(s + d)⊗h pseudo-Jahn–Teller model with anharmonicity: second level of a sector

A level |s⟩ (σz = −1) and five degenerate levels |i⟩ (σz = +1) are mixed by five degenerate vibrations aᵢ. Their number of quanta, N = Σaᵢ†aᵢ, has no cut-off, and in units of one quantum
H = N + σz + 0.5N(N − 1) + Σᵢ(|s⟩⟨i| + |i⟩⟨s|)(aᵢ + aᵢ†).
Enclose the second-lowest eigenvalue E among the states that H connects to |s⟩ with no quanta.

Bounds are rounded outwards (lower ones down, upper ones up). Gaps come from the printed numbers.

Rotations and reflections leave one state for each N: (Σaᵢ†²)ʲ on the starting state for N = 2j, and Σaᵢ†|i⟩⟨s| on that for N = 2j+1. Raising an |s⟩ state gives Σaᵢaᵢ† = N + 5 as the squared norm, and lowering it gives N. In this chain d(n) = ⟨n|H|n⟩ and β(n) = ⟨n−1|H|n⟩², counting sites from 0.
d(2j) = 2j − 1 + 0.5(2j)(2j−1) = 2j² + j − 1, β(2j) = 2j.
d(2j+1) = (2j+1) + 1 + 0.5(2j+1)(2j) = 2j² + 3j + 2, β(2j+1) = 2j+5.
Thus d = −1, 2, 2, 7, 9, 16, 20, 29, … and β = 0, 5, 2, 7, 4, 9, 6, 11, ….

For any weight q > 0, a link can lower the energy by at most qψ(n)² + (β/q)ψ(n−1)², by a completed square. So H ≥ diag R, with R(n) = d(n) − q(n) − β(n+1)/q(n+1) and q(0) = 0. For the tail, q(2j) = 1.6(2j) and q(2j+1) = 0.8(2j+5) give
R(2j) = 2j² + j − 1 − 1.6(2j) − 1.25 = 2j² − 2.2j − 2.25,
R(2j+1) = 2j² + 3j + 2 − 0.8(2j+5) − 0.625 = 2j² + 1.4j − 2.625.
Beyond site 5, R(n) ≥ R(6) = 9.15 ≥ x = 0.444, so there the pivots of H − x, eliminated inwards by p(n) = d(n) − x − β(n+1)/p(n+1), are at least q(n). From q(6) = 9.6, rounding down:
p(5): 15.556 − 6/9.6 → 14.931
p(4): 8.556 − 9/14.931 → 7.953
p(3): 6.556 − 4/7.953 → 6.053
p(2): 1.556 − 7/6.053 → 0.399
p(1): 1.556 − 2/0.399 → −3.457
p(0): −1.444 + 5/3.457 → 0.002
With one negative pivot, Sylvester's law of inertia allows at most one level below x, so E ≥ 0.444.

Cutting the chain after site 5 can only raise each level (Ritz). At x = 0.446, rounding up:
p(5): 15.554 → 15.554
p(4): 8.554 − 9/15.554 → 7.976
p(3): 6.554 − 4/7.976 → 6.053
p(2): 1.554 − 7/6.053 → 0.398
p(1): 1.554 − 2/0.398 → −3.471
p(0): −1.446 + 5/3.471 → −0.005
Two are negative, so E < 0.446.

Likewise, with more digits and enough sites to converge, for levels 1 to 3:
level | uncoupled | lower | upper
1 | −1 | −2.3283 | −2.3282
2 | 2 | 0.4448 | 0.4449
3 | 2 | 3.5636 | 3.5637
Levels 1 and 2 stay at least 2.77 apart.

Levels 1 to 3 have the mean spacing D ≈ 2.95. Each row is a separate certificate, whose pivots keep more digits than the worked ones.
last site kept | lower (pivots) | upper (chain cut there) | gap/D | time
1 | −2.45 (tail) | 3.20 | 1.9 | 3 ms
2 | 0.37 | 1.31 | 0.32 | 3 ms
3 | 0.428 | 0.507 | 0.027 | 4 ms
4 | 0.438 | 0.450 | 0.0041 | 3 ms
6 | 0.4448040 | 0.4448108 | 2.3e-6 | 3 ms
7 | 0.444808716 | 0.444808762 | 1.6e-8 | 3 ms
(tail): set by the least R further out.

The uncertified eigenvector's largest weights are 68% on site 2, 13% on site 3 and 13% on site 0, with ⟨N⟩ ≈ 1.83 and ⟨σz⟩ ≈ −0.632.